A particle in a polyomino of 16 squares

A B C D E ·
F G H I J ·
K L M N O P

A to P are unit squares. Bound the lowest eigenvalue λ of the continuum −∇² in the lettered region, with ψ = 0 on its walls. How is the kinetic energy shared between the directions?

Bounds, including the ranges in percent, are rounded outwards (lower ones down, upper ones up). Gaps and those ranges come from the printed bounds.

Enlarging the region lowers λ, so the enclosing 6×3 box gives λ ≥ π²(1/36 + 1/9) ≥ 1.370. Rounding it into a disc of the same area 16 also lowers it (Faber–Krahn), so λ ≥ 2.4048²π/16 ≥ 1.135. Along a wall-to-wall chord of length ℓ, the kinetic energy is at least π²/ℓ² per unit probability. Summed over the axis-parallel chords through a point, 1/ℓ² is 1/36 + 1/9 = 5/36 in K, L, M, N and O; 1/25 + 1/9 = 34/225 in A, B, C, D, E, F, G, H, I and J; 1/36 + 1 = 37/36 in P. So λ ≥ 5π²/36 ≥ 1.370.

The inscribed 5×3 rectangle ABCDEFGHIJKLMNO gives λ ≤ 34π²/225 ≤ 1.492.

Hersch's method gives each shared edge its own number p, and adds p∫ψ² over that edge to the energy on one side and −p∫ψ² on the other, which changes nothing in total. Each square then separates into intervals with these Robin coefficients at their ends (∞ at walls), and λ is at least the lowest square's level. The table gives each interval's two coefficients and its ground state, with rounded constants and coordinates measured within the square, and adds up the exact levels, each rounded down.

square | x ends: ground state | y ends: ground state | level ≥
A | (∞, −0.867): sin(0.623x) | (−0.605, ∞): sin(1.05(1−y)) | 0.3885 + 1.0955 = 1.4840
B | (0.867, −0.211): cos(0.622x − 0.95) | (−0.604, ∞): sin(1.05(1−y)) | 0.3863 + 1.0981 = 1.4844
C | (0.211, 0.19): cos(0.623x − 0.33) | (−0.605, ∞): sin(1.05(1−y)) | 0.3878 + 1.0955 = 1.4833
D | (−0.19, 0.86): cos(0.642x + 0.29) | (−0.614, ∞): sin(1.04(1−y)) | 0.4119 + 1.0725 = 1.4844
E | (−0.86, ∞): sin(0.639(1−x)) | (−0.613, ∞): sin(1.04(1−y)) | 0.4084 + 1.0751 = 1.4835
F | (∞, −0.867): sin(0.623x) | (0.605, 0.605): cos(1.05y − 0.52) | 0.3885 + 1.0972 = 1.4857
G | (0.867, −0.21): cos(0.623x − 0.95) | (0.604, 0.604): cos(1.05y − 0.52) | 0.3877 + 1.0956 = 1.4833
H | (0.21, 0.19): cos(0.622x − 0.33) | (0.604, 0.605): cos(1.05y − 0.52) | 0.3869 + 1.0964 = 1.4833
I | (−0.19, 0.808): cos(0.619x + 0.30) | (0.6, 0.614): cos(1.05y − 0.52) | 0.3834 + 1.1005 = 1.4839
J | (−0.808, ∞): sin(0.745(1−x)) | (0.405, 0.613): cos(0.964y − 0.40) | 0.5543 + 0.9294 = 1.4837
K | (∞, −0.867): sin(0.623x) | (∞, −0.605): sin(1.05y) | 0.3885 + 1.0955 = 1.4840
L | (0.867, −0.211): cos(0.622x − 0.95) | (∞, −0.604): sin(1.05y) | 0.3863 + 1.0981 = 1.4844
M | (0.211, 0.188): cos(0.621x − 0.33) | (∞, −0.604): sin(1.05y) | 0.3859 + 1.0981 = 1.4840
N | (−0.188, 0.789): cos(0.613x + 0.30) | (∞, −0.6): sin(1.05y) | 0.3754 + 1.1083 = 1.4837
O | (−0.789, 2.913): sinh(0.320(1−x) + 0.11) | (∞, −0.405): sin(1.26y) | −0.1024 + 1.5869 = 1.4845
P | (−2.913, ∞): sinh(2.90(1−x)) | (∞, ∞): sin(πy) | −8.3825 + 9.8696 = 1.4871

Hence λ ≥ 1.4833, set by C, G and H. Subdividing tightens this. Each row below uses the optimal p on its grid for the lower bound, and Rayleigh–Ritz with piecewise biquadratic functions for the upper one. Graded parts grow as 1:3:5:… from both ends.

parts per side | numbers p | functions | lower | upper | gap/upper | time
1 | 23 | 47 | 1.4838 | 1.4896 | 0.39% | 10 ms
2 equal | 110 | 221 | 1.4850 | 1.4873 | 0.15% | 40 ms
4 equal | 476 | 953 | 1.48596 | 1.48696 | 0.067% | 70 ms
8 equal | 1976 | 3953 | 1.48643 | 1.48688 | 0.030% | 0.3 s
8 graded | 1976 | 3953 | 1.48663 | 1.48685 | 0.015% | 0.3 s
16 graded | 8048 | 16097 | 1.486772 | 1.486833 | 0.0041% | 1.5 s

The certificate's 1.4833 closes 97% of the gap between the chords' 1.370 and the upper bound 1.486833.

Let T be the ground state's kinetic energy along the x axis. Multiplying that term by t is the same as dividing lengths along the axis by √t, and the new level is at most 1.486833 + (t − 1)T.

t | lower | upper | hence
0.25 | 1.1947 | 1.1948 | T ≤ 0.390
0.64 | 1.3468 | 1.3470 | T ≤ 0.389
0.81 | 1.4129 | 1.4131 | T ≤ 0.390
1.21 | 1.5680 | 1.5683 | T ≥ 0.386
1.44 | 1.6570 | 1.6572 | T ≥ 0.386
4 | 2.6384 | 2.6391 | T ≥ 0.383

With 1.486772 ≤ λ ≤ 1.486833, T is 25% to 27% of λ along x (the best trial state has 26.1%).